Free energy of a lattice gas with plaquette interactions

Each site of the infinite square lattice is empty (0) or occupied (1). Every 2×2 block has Boltzmann weight 1 with no particle, just an adjacent pair or four particles; 2 with three particles; and is otherwise forbidden. Bound κ = lim Z^(1/N), where Z sums these weights on a rectangle of N sites with free boundaries. The free energy per site is −kT ln κ.

Bounds are rounded outwards (lower ones down, upper ones up). Gaps and percentages come from the printed numbers.

Let λₙ and μₙ be the growth factors of Z per row on an open strip and on a cylinder, with rows of n sites. Building Z column by column instead uses a matrix S that is symmetric, because the weights are mirror symmetric. Rayleigh's principle for S, with half of a strip as trial vector, gives κ^(n−m) ≥ λₙ/λₘ for odd m < n, and tr Sⁿ gives κⁿ ≤ μₙ for even n (Calkin–Wilf).

Each growth factor is the top eigenvalue of a transfer matrix T. Rows equivalent under spatial symmetry form one class. Entry (i, j) sums the weights of all rows of class j that can follow one of class i. Rows that are forbidden, or that nothing can follow, are left out.

Strip of 1, on 0, 1: T = [1 1; 1 1], so λ₁ = 2.
Strip of 2, on 00, 01, 11: T = [1 0 1; 0 1 2; 1 4 1], so λ₂ = 4.
Cylinder of 2, joined both ways round, on 00, 01, 11: T = [1 0 1; 0 1 4; 1 8 1] has the characteristic factor x² − 2x − 32, so μ₂ = 1 + √33 ≈ 6.7446.
Strip of 3, on 000, 001, 010, 011, 101, 111: T = [1 0 0 0 0 1; 0 1 0 0 0 2; 0 0 1 4 0 4; 0 0 2 5 0 2; 0 0 0 0 1 4; 1 4 4 4 4 1] maps (2, 4, 14, 13, 8, 18) to (20, 40, 138, 129, 80, 176), so 176/18 ≤ λ₃ ≤ 80/8. Numerically, λ₃ ≈ 9.8689.
Cylinder of 3, on 000, 001, 011, 111: T = [1 0 0 1; 0 1 0 4; 0 0 1 4; 1 12 12 1] has the characteristic factor x² − 2x − 96, so μ₃ = 1 + √97 ≈ 10.849.
Strip of 4, on 0000, 0001, 0010, 0011, 0101, 0110, 0111, 1001, 1011, 1111: T = [1 0 0 0 0 0 0 0 0 1; 0 1 0 0 0 0 0 0 0 2; 0 0 1 2 0 0 2 0 0 4; 0 0 2 1 0 0 4 0 0 2; 0 0 0 0 1 0 4 0 2 8; 0 0 0 0 0 1 4 0 0 4; 0 0 2 4 4 2 5 0 8 2; 0 0 0 0 0 0 0 1 0 4; 0 0 0 0 2 0 8 0 1 4; 1 4 8 4 16 4 4 4 8 1] maps (4, 8, 23, 20, 46, 26, 51, 16, 40, 83) to (87, 174, 497, 436, 994, 562, 1103, 348, 872, 1811), so 497/23 ≤ λ₄ ≤ 1811/83. Numerically, λ₄ ≈ 21.715.
Cylinder of 4, on 0000, 0001, 0011, 0101, 0111, 1111: T = [1 0 0 0 0 1; 0 1 0 0 0 4; 0 0 1 0 0 4; 0 0 0 1 8 16; 0 0 0 4 17 4; 1 16 16 32 16 1] maps (5, 20, 20, 97, 67, 155) to (160, 640, 640, 3113, 2147, 4976), so 160/5 ≤ μ₄ ≤ 4976/155. Numerically, μ₄ ≈ 32.079.
Cylinder of 6, on 000000, 000001, 000011, 000101, 000111, 001001, 001011, 001111, 010101, 010111, 011011, 011111, 111111: T = [1 0 0 0 0 0 0 0 0 0 0 0 1; 0 1 0 0 0 0 0 0 0 0 0 0 4; 0 0 1 0 0 0 0 0 0 0 0 0 4; 0 0 0 1 4 0 0 0 0 0 0 4 16; 0 0 0 4 1 0 0 0 0 0 0 16 4; 0 0 0 0 0 1 0 8 0 0 0 0 16; 0 0 0 0 0 0 1 4 0 0 0 4 16; 0 0 0 0 0 4 8 17 0 0 0 32 4; 0 0 0 0 0 0 0 0 1 12 0 48 64; 0 0 0 0 0 0 0 0 4 33 0 72 16; 0 0 0 0 0 0 0 0 0 0 1 8 16; 0 0 0 4 16 0 8 32 16 72 4 49 4; 1 24 24 96 24 48 192 24 128 96 48 24 1] maps (1, 4, 4, 18, 11, 17, 18, 20, 88, 58, 19, 65, 162) to (163, 652, 652, 2914, 1771, 2769, 2950, 3280, 14272, 9538, 3131, 10525, 26403), so 1771/11 ≤ μ₆ ≤ 3131/19. Numerically, μ₆ ≈ 162.93.

Each eigenvalue lies between a Rayleigh quotient and the largest ratio (Tv)ᵢ/vᵢ of a positive vector (Collatz–Wielandt), and what follows uses those enclosures unrounded, or the exact values. The table skips some odd n, takes the best m, and gives the least gap so far in ln κ over the estimated entropy, Δ ≈ 0.33 per site.
n | m | κ ≥ | κ ≤ | gap/Δ | time
2 | 1 | 2.0000 | 2.5971 | 79% | <0.01 s
3 | 1 | 2.2213 | – | 47% | <0.01 s
4 | 1 | 2.2143 | 2.3799 | 21% | <0.01 s
5 | 3 | 2.3060 | – | 9.6% | <0.01 s
6 | 3 | 2.2838 | 2.3371 | 4.1% | <0.01 s
8 | 3 | 2.2992 | 2.3243 | 2.4% | <0.01 s
10 | 3 | 2.3052 | 2.3197 | 1.8% | 0.01 s
12 | 5 | 2.3088 | 2.3177 | 1.2% | 0.05 s
14 | 7 | 2.3111 | 2.3168 | 0.75% | 0.2 s
15 | 13 | 2.3145 | – | 0.30% | 0.2 s
16 | 9 | 2.3127 | 2.3164 | 0.25% | 1 s

Parity matters here: λ₃/λ₂ = 2.467 exceeds κ and μ₃^(1/3) = 2.214 is below κ. The trial vector may also weight the states 0, 1 along each side of the strip: (1, 3) lifts √(λ₃/λ₁) from 2.2213 to 2.2955, and (3, 5) lifts √(λ₅/λ₃) from 2.3060 to 2.3146.

Altogether 2.3146 ≤ κ ≤ 2.3164, so 0.83923 ≤ ln κ ≤ 0.84002. Averaging each interaction independently, like Pauling, gives κ ≈ 2 × 7/8 = 1.7500, whose logarithm lies 85% of Δ below the lower bound.